Casimir inequalities for the spin-1 Heisenberg J₁–J₄ chain

Each site n ∈ ℤ has a spin Sₙ of length 1 (ħ = 1), and

H = Σₙ [4 Sₙ·Sₙ₊₁ + 3 Sₙ·Sₙ₊₄].

Bound the ground-state energy per site, e, in exact rationals by adding angular momenta.

Bounds are rounded outwards (lower ones down, upper ones up), but a fraction's decimal after ≈ is rounded to the nearest. The gap and percentages come from the printed bounds, and the one after “at most” is rounded up.

Averaged over n, let x = ⟨Sₙ·Sₙ₊₁⟩ and y = ⟨Sₙ·Sₙ₊₄⟩, so that e = 4x + 3y. A block here is two groups of spins, with one coupling inside each and one between them. The pairs in a group of total length A add up to [A(A + 1) − Σs(s + 1)]/2, and groups of lengths A ≥ B have a scalar product in [−B(A + 1), AB]. A block's lowest level is a linear inequality on the means, and a linear program combines these.

Single bonds give x ≥ −2 and y ≥ −2, so e ≥ −8 − 6 = −14.

Blocks of three spins:
- S₂·(S₁ + S₃) ≥ −1×(2 + 1), so x ≥ −3/2 (the last optimum had −2).
- S₁·(S₂ + S₅) ≥ −1×(2 + 1), so x + y ≥ −3 (was −4).
Then e = x + 3(x + y) ≥ −3/2 − 9 = −21/2 = −10.5. An optimal point is x = −3/2, y = −3/2.

Blocks of four spins:
- S₂·(S₁ + S₃ + S₆) ≥ −1×(3 + 1), so 2x + y ≥ −4 (was −9/2).
- S₅·(S₁ + S₄ + S₉) ≥ −1×(3 + 1), so x + 2y ≥ −4 (was −9/2).
Then e = (5/3)(2x + y) + (2/3)(x + 2y) ≥ −20/3 − 8/3 = −28/3 ≈ −9.3333. An optimal point is x = −4/3, y = −4/3.

Blocks of five spins:
- S₅·(S₁ + S₄ + S₆ + S₉) ≥ −1×(4 + 1), so x + y ≥ −5/2 (was −8/3).
Then e = 2(x + y) + (2x + y) ≥ −5 − 4 = −9. An optimal point is x = −3/2, y = −1. Such blocks of six gain nothing in x and y alone.

Bring in the uncoupled p = ⟨Sₙ·Sₙ₊₂⟩, q = ⟨Sₙ·Sₙ₊₃⟩, r = ⟨Sₙ·Sₙ₊₅⟩ and t = ⟨Sₙ·Sₙ₊₈⟩, which must cancel in the end:
- With S₁ + S₄ + S₆ + S₉ of length 0, 1, 2, 3 or 4, 4 S₅·(S₁ + S₄ + S₆ + S₉) + S₁·S₄ + S₁·S₆ + S₁·S₉ + S₄·S₆ + S₄·S₉ + S₆·S₉ is at least −4, −11, −13, −14 or −14, so 8x + 8y + p + 2q + 2r + t ≥ −14.
- With S₂ + S₃ of length 0, 1 or 2, (S₁ + S₄)·(S₂ + S₃) + 3 S₂·S₃ is at least 0 − 6 = −6, −3 − 3 = −6 or −6 + 3 = −3, so 5x + 2p ≥ −6.
- With S₁ + S₂ of length 0, 1 or 2, −S₄·(S₁ + S₂) + S₁·S₂ is at least 0 − 2 = −2, −1 − 1 = −2 or −2 + 1 = −1, so x − p − q ≥ −2.
- With S₁ + S₉ and S₄ + S₆ of lengths (0, 0), (0, 1), (0, 2), (1, 0), (1, 1), (1, 2), (2, 0), (2, 1) or (2, 2), −3 (S₁ + S₉)·(S₄ + S₆) + S₁·S₉ + 3 S₄·S₆ is at least −8, −5, 1, −7, −7, −4, −5, −8 or −8, so 3p − 6q − 6r + t ≥ −8.
- With S₁ + S₄ of length 0, 1 or 2, −2 S₉·(S₁ + S₄) + S₁·S₄ is at least 0 − 2 = −2, −2 − 1 = −3 or −4 + 1 = −3, so q − 2r − 2t ≥ −3.
- S₁·S₆ ≤ 1×1, so r ≤ 1.
Then e = (3/8)(8x + 8y + p + 2q + 2r + t) + (29/428)(5x + 2p) + (283/428)(x − p − q) + (43/856)(3p − 6q − 6r + t) + (91/428)(q − 2r − 2t) − (5/214)r ≥ −21/4 − 87/214 − 283/214 − 43/107 − 273/428 − 5/214 = −1721/214 ≈ −8.0421. An optimal point is x = −136/107, y = −211/214, p = 19/107, q = 59/107, r = 1, t = 83/107.

All two-group blocks of up to six among nine consecutive spins, with 8 unknowns, give e ≥ −666/83 ≈ −8.0241 from 8 inequalities, a separate certificate that is not printed. The uncoupled p, q, r and t were picked with hindsight, by trying subsets of the means in this program's certificate.

From above, take products of blocks in which two groups at full length are coupled to their least total spin. The projection theorem gives the moments, and a bond between blocks has their product. Periods of 1, 2, 3, 4 and 6 sites were searched.
- Single spins, repeated every three sites: point S₁, S₃ up and S₂ down. Then x = (−2×1 + 1)/3 = −1/3 and y = (−2×1 + 1)/3 = −1/3, so e ≤ −7/3 ≈ −2.3333.
- Pairs, repeated every two sites: couple S₁ with S₂ to a singlet, so that ⟨S₁·S₂⟩ = −2. Then x = (−2 + 0)/2 = −1 and y = 0, so e ≤ −4.
- Up to four spins, repeated every six sites: couple S₁ + S₆ (spin 2) with S₂ + S₅ (spin 2) to a singlet, so that, for example, ⟨S₁·S₂⟩ = −3/2; couple S₃ with S₄ to a singlet, so that ⟨S₃·S₄⟩ = −2. Then x = (−2×3/2 + 3×0 − 2)/6 = −5/6 and y = (−2×3/2 + 4×0)/6 = −1/2, so e ≤ −29/6 ≈ −4.8333.

Numerically, weighted clusters of 8 spins certify e ≥ −8.362 (0.7 s), and a matrix-product state of bond dimension 32 certifies e ≤ −7.097 (1 s). The gap between the rational bounds −666/83 (from all two-group blocks) and −29/6 is 3.19, about 45% of |e| ≈ 7.097. By the numerical bounds, the rational lower bound's own error is at most 30% of that gap.

The matrix-product state has x = −0.9759, y = −1.0647, p = 0.1214, q = 0.5224, r = 0.7661 and t = 0.6623 (uncertified). Its excess over −1721/214, which includes its own error, is the sum of each inequality's slack times its multiplier:

inequality | slack | multiplier | product
8x + 8y + p + 2q + 2r + t ≥ −14 | 1.0359 | 3/8 | 0.3885
5x + 2p ≥ −6 | 1.3633 | 29/428 | 0.0924
x − p − q ≥ −2 | 0.3803 | 283/428 | 0.2515
3p − 6q − 6r + t ≥ −8 | 1.2955 | 43/856 | 0.0651
q − 2r − 2t ≥ −3 | 0.6656 | 91/428 | 0.1415
r ≤ 1 | 0.2339 | 5/214 | 0.0055

These products, from the rounded means, add up to 0.9445.

With coupling J on the y bonds, e = 4x + Jy. Keep to coupled pairs. Other blocks then matter too:
- S₅·(S₁ + S₉) ≥ −1×(2 + 1), so y ≥ −3/2.

J | optimal x, y | e ≥
0 to 4 | −3/2, −1 | −6 − J
4 to 16 | −1, −3/2 | −4 − (3/2)J